Error bounds on the dipole moment μ_z of 5-fluorouracil

5-Fluorouracil, C₄H₃FN₂O₂, has the SMILES O=c1[nH]cc(F)c(=O)[nH]1, whose order numbers its heavy atoms. It is held planar, with these (y, z) in Å: O1 (0.61, −2.61), C2 (0.32, −1.43), N3 (−0.99, −0.96), C4 (−1.33, 0.38), C5 (−0.37, 1.33), F6 (−0.69, 2.64), C7 (1.05, 0.99), O8 (1.98, 1.78), N9 (1.26, −0.40). Hydrogens lie on the outer bisectors, with N–H = 1.01 Å and C–H = 1.09 Å. Ĥ is the Coulomb Hamiltonian of 10 of its 12 valence π electrons (56 electrons in all are frozen) in 8 orbitals: π₂² π₃² π₄² π₅² π₆² of Hartree–Fock (RHF) in cc-pVDZ, and the 3 virtual π combinations closest to the STO-3G space. Its rounded integrals define a finite-basis problem, not the continuum one. Energies are in mEh, with totals counted from E(RHF) = −511.342 Eh. The Fock levels are π₂ −665 (25% on C2), π₃ −576 (32% on O8), π₄ −526 (26% each on N3 and O1), π₅ −441 (47% on N9), π₆ −367 (36% on C5), π₇ 163 (38% on C4), π₈ 233 (47% on C2) and π₉ 373 (27% on C7). Percentages are uncertified weights of orbitals on atoms and, below, of vectors in excitations i → a of the RHF determinant (only the largest are listed).

ψ is the lowest of 1176 ¹A′ states (in Cs), and A is the dipole moment μ_z, Σqz over all charges q, about the centre of nuclear charge (in D). Operators are projected on these states. Atomic orbitals are the valence STO-3G functions, projected on all valence π orbitals, inactive ones included, and Löwdin-orthogonalized. Enclose ⟨A⟩ in ψ from the means E, a and standard deviations σ, Δ of Ĥ, A in trial states φ: the normalized Møller–Plesset wavefunctions through a given order. A sharp floor under the second level may be used. Bounds are rounded outwards. Widths are taken from the printed bounds; other table entries, intermediate steps and diagnostics use unrounded values.

As an exception, ratios quoted in the text come from the printed numbers. Bounds on sin θ and the margin after ± are rounded up, and the worst-case cos θ down.

The one-electron matrix of A has the rounded eigenvalues −7.63, −6.19, −3.98, −1.24, 2.57, 5.3, 7.73, 13.31, and the frozen electrons add −17.65. Filling the unrounded ones from either end with 5 pairs gives A₋ = −50.6 ≤ A ≤ A₊ = 37.7. Shell by shell, RHF gives −17.648 (frozen electrons) + 2×3.140 (π₂) − 2×1.279 (π₃) + 2×4.928 (π₄) + 2×2.322 (π₅) − 2×1.031 (π₆) ≈ −1.49. The determinant's Δ² = 2×2.91² (π₅ → π₈) + 2×2.63² (π₆ → π₇) + 2×1.98² (π₆ → π₈) + 2×1.42² (π₅ → π₇) + 2×0.798² (π₄ → π₉) + 2×0.797² (π₃ → π₉) + … ≈ 6.92², and its σ² = 242² is 6.7% π₆² → π₇². The second ¹A′ level (78% π₆ → π₇), rounded down, is β = 252. A verified Cholesky factorization of Ĥ − β plus a rank-one term proves that only ψ lies below it (this step needs the whole matrix, and is not timed below).

Write ψ = φ cos θ + χ sin θ, with χ ⊥ φ. Any admixture of levels above β adds to the spread of φ's energy, so (Temple, Eckart) tan θ ≤ σ/(β − E), which for order 1 is 92.94/(252 + 52.0): at worst, sin θ = 0.2924 and cos θ = 0.9562. If B ⪰ 0 has mean b in φ, Cauchy–Schwarz gives ⟨B⟩ ≥ ⟨ψ|B|φ⟩²/b ≥ (b cos θ − Δ sin θ)²/b for a positive bracket (Weinhold). Here a = −1.47 and Δ = 6.525. For B = A + 50.6 the bracket is 49.13×0.9562 − 6.525×0.2924 = 45.07, so ⟨A⟩ ≥ −50.6 + 45.07²/49.13 ≈ −9.3. For B = 37.7 − A the bracket is 39.17×0.9562 − 6.525×0.2924 = 35.55, so ⟨A⟩ ≤ 37.7 − 35.55²/39.17 ≈ 5.5. Without Δ, the bound a ± (A₊ − A₋) sin θ = −1.47 ± 25.9 is 3.5 times as wide.

The same steps for each trial state, with the milliseconds taken to find it, give:
φ | dimension | ms | E | σ | a | Δ | sin θ ≤ | lower | upper
RHF | 1 | <0.1 | 0.0 | 242 | −1.49 | 6.92 | 0.694 | −31.6 | 23.7
order 1 | 136 | 0.9 | −52.0 | 92.9 | −1.47 | 6.53 | 0.293 | −9.3 | 5.5
order 2 | 901 | 1 | −60.3 | 44.1 | −1.43 | 6.47 | 0.140 | −4.2 | 1.2
order 3 | 1176 | 2 | −62.2 | 22.4 | −1.39 | 6.45 | 0.0711 | −2.6 | −0.2
order 4 | 1176 | 3 | −62.6 | 11.5 | −1.37 | 6.44 | 0.0367 | −2.0 | −0.8
order 6 | 1176 | 4 | −62.7 | 2.99 | −1.35 | 6.42 | 0.00950 | −1.48 | −1.22
order 8 | 1176 | 5 | −62.7 | 0.717 | −1.350 | 6.42 | 0.00228 | −1.380 | −1.320

The RHF value, −1.4877, is first excluded by order 6, and order 8 proves that correlation in this space raises ⟨A⟩ by 0.107 to 0.168 D. ⟨A⟩ is negative, as order 3 is the first to prove. The width at order 8 is 43% of 0.138, the distance from RHF's −1.488 to the uncertified true −1.350.

Diagonalization (uncertified) gives E₀ = −62.74 and ⟨A⟩ = −1.3498, and locates the slack. For some of the trial states, the table compares the bound on sin θ that an exact E₀ would allow with the true value, and then shows what the error χ is made of and how much it changes ⟨A⟩:
φ | E − E₀ | Eckart's √((E − E₀)/(β − E₀)) | true sin θ | χ | cosine of χ and (A − a)φ | linear term, sin 2θ ⟨χ, Aφ⟩ | ⟨A⟩ − a
order 1 | 11 | 0.19 | 0.13 | 61% doubles | 0.075 | 0.12 | 0.12
order 2 | 2.4 | 0.088 | 0.061 | 45% doubles | 0.11 | 0.086 | 0.084
order 3 | 0.57 | 0.043 | 0.030 | 38% doubles | 0.12 | 0.045 | 0.044
order 4 | 0.14 | 0.022 | 0.014 | 35% doubles | 0.11 | 0.020 | 0.020
order 6 | 0.0082 | 0.0052 | 0.0032 | 35% doubles | 0.063 | 0.0026 | 0.0026

At order 2, the bound on sin θ is 2.3 times the truth: it allows for an error only 315 above E₀, while the root-mean-square excitation is 718.

With order 8's sin θ ≤ 0.00228, other observables are bounded too:
observable | range | RHF | a | Δ | lower | upper
electric field gradient at O8, Σq(3x² − r²)/r⁵ over all other charges q, about that nucleus (in a.u.) | [−2.39, 5.47] | 0.83 | 1.056 | 2.33 | 1.045 | 1.067
C7–O8 π bond order, ½(u†v + v†u) summed over spin, for their atomic p_x orbitals u and v | [−0.97, 1] | 0.8029 | 0.7866 | 0.369 | 0.7849 | 0.7883